The lowest P° level of three bosons on a centre of charge 4: Temple's bound with correlated Gaussians

Three identical spinless bosons of unit mass and charge −1 move around a fixed charge Z = 4. In the continuum and in atomic units, H = Σᵢ(pᵢ²/2 − 4/rᵢ) + Σᵢ<ⱼ 1/rᵢⱼ. The sector P° has L = 1 and odd parity, with multiplets at E₁ ≤ E₂ ≤ …. Enclose E₁.

Bounds and ranges are rounded outwards (lower ends down, upper ends up), with c, η and U − E₁ rounded up, and ρ − U and ρ − E₁ down. The tables' gaps and shares come from the printed numbers.

Without repulsion P° begins with 1s²2p at −18; 1s²3p at −16.889. With hydrogenic orbitals of charge ζ, the repulsion in 1s²2p P° is, in Slater integrals, F⁰(1s,1s) + 2F⁰(1s,2p) + 2G¹(1s,2p)/3 = (5/8 + 118/243 + 224/6561)ζ ≤ 1.1448ζ. So E₁ ≤ (9/8)(ζ² − 8ζ) + 1.1448ζ, or −13.712 at ζ = 3.49. Temple's inequality needs a proved ρ ≤ E₂ above the trial energy U, and −16.889 falls 3.2 short of this one. Bazley's inequality 1/r₁₂ ≥ P(P r₁₂ P)⁻¹P gives solvable Hamiltonians below H, where P projects on pairs from a set of hydrogenic and compact Slater-type orbitals. All omitted orbitals of each l are lowered to the first of them (marked ≥) and feel no repulsion, so the lowest state that uses one is infinitely degenerate, and caps every bound.
orbitals | states | cap (core + omitted orbitals) | E₁ ≥ | E₂ ≥
no repulsion | – | – | −18 | −16.889
1s, 2p–3p | 8 | S + ≥4p at −14.662 | −14.691 | −14.662
1s, 2p–5p | 44 | S + ≥6p at −14.383 | −14.688 | −14.390
1s, 2p–5p + 2 compact | 90 | S + ≥6p at −14.078 | −14.384 | −14.086
1s, 2p–5p + 9 compact | 429 | S + ≥6p at −13.926 | −14.213 | −13.928
1s, 2p–5p + 25 compact | 3186 | S + ≥6p at −13.902 | −14.175 | −13.902
1s, 2p–6p, 3d + 25 compact | 4022 | S + ≥7p at −13.843 | −14.173 | −13.900
We take ρ = −13.900.

Let ψ be a normalized sum of Gaussians exp(−Σ aᵢⱼ rᵢ·rⱼ) times one component of a vector u, with u linear in the rᵢ, projected on P°. Put U = ⟨H⟩, R = (H − U)ψ and σ = ‖R‖. No spectrum lies between E₁ and ρ, so ⟨(H − E₁)(H − ρ)⟩ ≥ 0, which is Temple's E₁ ≥ U − σ²/(ρ − U). Gaussians lack cusps, so it can pay to discount R at high momenta. Inserting a weight 1/(H + c) > 0 replaces σ² by (ρ + c)⟨R,(H + c)⁻¹R⟩. Split H into kinetic and potential energy, T + V. In this sector H ≥ −14.173, so a dilation gives 0.88T + V ≥ −14.173/0.88. Hence H + c ≥ 0.12(T + 4) for c = 16.59 ≥ 0.12 × 4 + 14.173/0.88. As (ρ + c)/0.12 ≤ 22.5, the weighted bound is E₁ ≥ U − 22.5η/(ρ − U), for any η ≥ ⟨R,(T + 4)⁻¹R⟩. In ball arithmetic, with gaps relative to a binding energy of about 0.491:
Gaussians | U | ρ − U | σ² | Temple | η | weighted | its gap | seconds
1 | −12.70 | not positive | 135 | no bound | 1.35 | no bound | – | 0.03
5 | −14.072 | 0.172 | 60.5 | −366 | 0.0431 | −19.72 | 1200% | 0.2
20 | −14.1415 | 0.241 | 20.7 | −100.1 | 0.00444 | −14.557 | 85% | 1.2
60 | −14.14628 | 0.246 | 6.75 | −41.6 | 2.04×10⁻⁴ | −14.1650 | 3.8% | 3.5
150 | −14.1464707 | 0.246 | 1.51 | −20.29 | 8.04×10⁻⁶ | −14.147207 | 0.15% | 13
350 | −14.14647699 | 0.246 | 0.417 | −15.85 | 8.97×10⁻⁷ | −14.1465591 | 0.017% | 51

To get η, use 1/(T + 4) ≤ 2.61 Σ t·exp(−tT) over t = 0.1, 0.01, …. For three of the bases, here is ⟨R,exp(−tT)R⟩ with its rounded share of the sum. At all smaller t it's replaced by σ².
t | five Gaussians | 60 Gaussians | 350 Gaussians
0.1 | 0.0376 (23%) | 9.76×10⁻⁵ (13%) | 3.72×10⁻⁷ (11%)
0.01 | 0.527 (32%) | 0.00233 (30%) | 1.41×10⁻⁵ (41%)
0.001 | 4.22 (26%) | 0.0209 (27%) | 1.02×10⁻⁴ (30%)
10⁻⁴ | 25.8 (16%) | 0.133 (17%) | 3.65×10⁻⁴ (11%)
10⁻⁵ | – | 0.699 (9.0%) | 0.00135 (3.9%)
10⁻⁶ | – | 2.86 (3.7%) | 0.00567 (1.7%)
10⁻⁷ | – | – | 0.0287 (0.84%)
the rest | 60.5 (4.1%) | 6.75 (0.96%) | 0.417 (1.3%)

The last bound loses 22.5 × 8.97×10⁻⁷/0.246 = 8.20×10⁻⁵, where Temple's loses 0.417/0.246 = 1.70. Down the ladder the residual's effective kinetic energy σ²/η runs 100, 1400, 4700, 33000, 190000, 460000, against ⟨T⟩ ≈ 14.1. The earlier U lie 1.1, 1.7, 1.1, 0.97 and 0.78 times their η above the last U, whereas the bound has to allow for an error of 91.5η. The weighted bound first beats the comparison's −14.173 at 60 Gaussians. With ρ = −16.889, −14.662 or −14.390 there would be no bound. Choosing the share of T and c afresh, the last gap would be 0.062% with ρ = −14.086, 0.019% with ρ = −13.928, 0.017% with ρ = −13.902 and 0.015% if ρ reached −13.874, a separate upper bound on E₂.

Thus −14.1465591 ≤ E₁ ≤ −14.14647699, with the lower bound from the weighted column at 350 Gaussians. The P° continuum starts at the lowest S level of two bosons, which a separate calculation puts in [−13.655569, −13.655565]. So E₁ is bound by 0.490907 to 0.490995. By Eckart, at most (U − E₁)/(ρ − E₁) ≤ 8.22×10⁻⁵/0.246 ≤ 3.4×10⁻⁴ of ψ's weight is in other levels. Uncertified, ψ has ⟨rᵢ⟩ = 1.131, ⟨rᵢⱼ⟩ = 1.939, ⟨1/rᵢ⟩ = 2.6216 and ⟨1/rᵢⱼ⟩ = 1.056, so ⟨V⟩ = −12 × 2.6216 + 3 × 1.056 ≈ −28.29.

The same method at other charges:
Z | ρ without repulsion | ρ with Bazley's | Gaussians | U | η | weighted
6 | −38 | −33.34 | 350 | −34.3696089 | 2.34×10⁻⁶ | −34.369728
10 | −105.56 | −97.54 | 350 | −101.8000596 | 4.67×10⁻⁶ | −101.800267
18 | −342 | −327.26 | 350 | −344.647910 | 1.76×10⁻⁵ | −344.648480